Is HHgCl linear or bent?

Let ρ be the departure of the H–Hg–Cl angle of HHgCl from 180°, in radians, and model the bend as motion in a whole plane with radius ρ. In cm⁻¹,

H = −6.56∇² + V, V = 11364ρ² − 3022ρ⁴ + 594ρ⁶.

V was fitted to CCSD(T)/def2-TZVPP energies along a relaxed scan to ρ = 0.8 (rms error 0.6 cm⁻¹), and K = 6.56 comes from the mass-weighted length of that path's inner part; the rounded numbers define H. Its levels E(n, ℓ) have n radial nodes and angular momentum ℓ. Bound γ = 1 − 4[E(0,1) − E(0,0)]/[E(1,0) − E(0,0)], which is −1 for a harmonic linear molecule and +1 for a rigidly bent one. All claims are about this model, not about experiment.

Bounds, including derived ones, are rounded outwards (lower ones down, upper ones up). Slacks come from the printed numbers.

V is lowest at 180°, with harmonic quantum 2√(6.56·11364) = 546.1. Put t = ρ². The uncertainty relation in sector ℓ is ⟨−∇²⟩⟨t⟩ ≥ (ℓ + 1)², so a line under V(t) gives a bound. V exceeds its tangent at t = b by (−3022 + 1188b + 594t)(t − b)², which is nonnegative only for b ≥ 2.54. For ℓ = 0, b = 2.5438 gives −0.22 + 2√(6.56·7520.4495), so E(0,0) ≥ 444. For ℓ = 1, b = 2.544 gives −1.76 + 4√(6.56·7521.054), so E(0,1) ≥ 886. For ℓ = 2, b = 2.544 gives −1.76 + 6√(6.56·7521.054), so E(0,2) ≥ 1330.

From above, the radial function ρ^p exp(−kt) has ⟨tʲ⟩ = (p + 1)…(p + j)/(2k)ʲ and kinetic energy 2Kk(1 + ℓ²/p), or 2Kk at ℓ = 0. For ℓ = 0, p = 0 and k = 20.5 give kinetic energy 268.96000 and ⟨V⟩ = 277.17073 − 3.59548 + 0.05171, so E(0,0) ≤ 542.5870. For ℓ = 1, p = 1 and k = 20.4 give kinetic energy 535.2960 and ⟨V⟩ = 557.0588 − 10.8924 + 0.2099, so E(0,1) ≤ 1081.673. For ℓ = 2, p = 2 and k = 20.3 give kinetic energy 799.0080 and ⟨V⟩ = 839.7044 − 22.0000 + 0.5325, so E(0,2) ≤ 1617.245.

Barta's bound, the least local energy Hψ/ψ of a nodeless radial function, can follow the shape of V. The function exp(−8.568t)(1 + 0.237t)^(−51) has local energy

(541.987 + 275.821t + 176.028t² − 308.322t³ + 111.813t⁴ + 33.3644t⁵)/(1 + 0.237t)²,

which dips to 541.987 at t = 0 and 542.875 at t = 1. The table gives its minimum, checked by Sturm's theorem, and each bound's slack, which is its distance to the opposite bound in the last row of the final table, relative to the zero-point energy 542.6.

ℓ | Barta's function | bound | slack | slack of the tangent | slack from above
0 | exp(−8.568t)(1 + 0.237t)^(−51) | 541.98 | 0.11% | 18% | 0.0013%
1 | ρ exp(−8.139t)(1 + 0.231t)^(−54) | 1081.52 | 0.025% | 36% | 0.0032%
2 | ρ² exp(−8.915t)(1 + 0.253t)^(−46) | 1616.94 | 0.050% | 53% | 0.0064%

E(1,0) has a node, so Barta's bound does not reach it. Write V = −451.568 + 7695.92ρ² + (66.8 + 594ρ²)(ρ² − 2.6)², and replace the square of R = ρ² − 2.6 by RPR ≤ R², where P projects on N states of the oscillator in front (and likewise for ρR, with ρ times those states), as Bazley and Fox do. That lowers every level and leaves a finite matrix. With Ritz values from above, in N + 2 states:

N | E(0,0) | E(0,1) | E(0,2) | E(1,0) | γ | time
1 | [528, 543] | [1047, 1082] | [1555, 1618] | [1026, 1616] | [−3.6, −0.8] | 10 ms
2 | [542.44, 542.59] | [1081.21, 1081.66] | [1616.29, 1617.22] | [1559, 1614] | [−1.13, −1.01] | 20 ms
3 | [542.5779, 542.5802] | [1081.6471, 1081.6555] | [1617.190, 1617.211] | [1612.6, 1613.8] | [−1.0153, −1.0129] | 10 ms
4 | [542.58009, 542.58014] | [1081.6552, 1081.6555] | [1617.2100, 1617.2106] | [1613.698, 1613.725] | [−1.01314, −1.01307] | 20 ms
5 | [542.58013, 542.58014] | [1081.6554, 1081.6555] | [1617.2105, 1617.2106] | [1613.7240, 1613.7248] | [−1.01309, −1.01308] | 20 ms

So in this model HHgCl is close to the linear limit. E(1,0) − E(0,2), which is zero for an oscillator, lies in [−3.4866, −3.4857].

Gaps and ratios use the printed bounds unless stated. Intermediate decimals and uncertified values are each rounded from full precision. The verdict uses the row N = 5.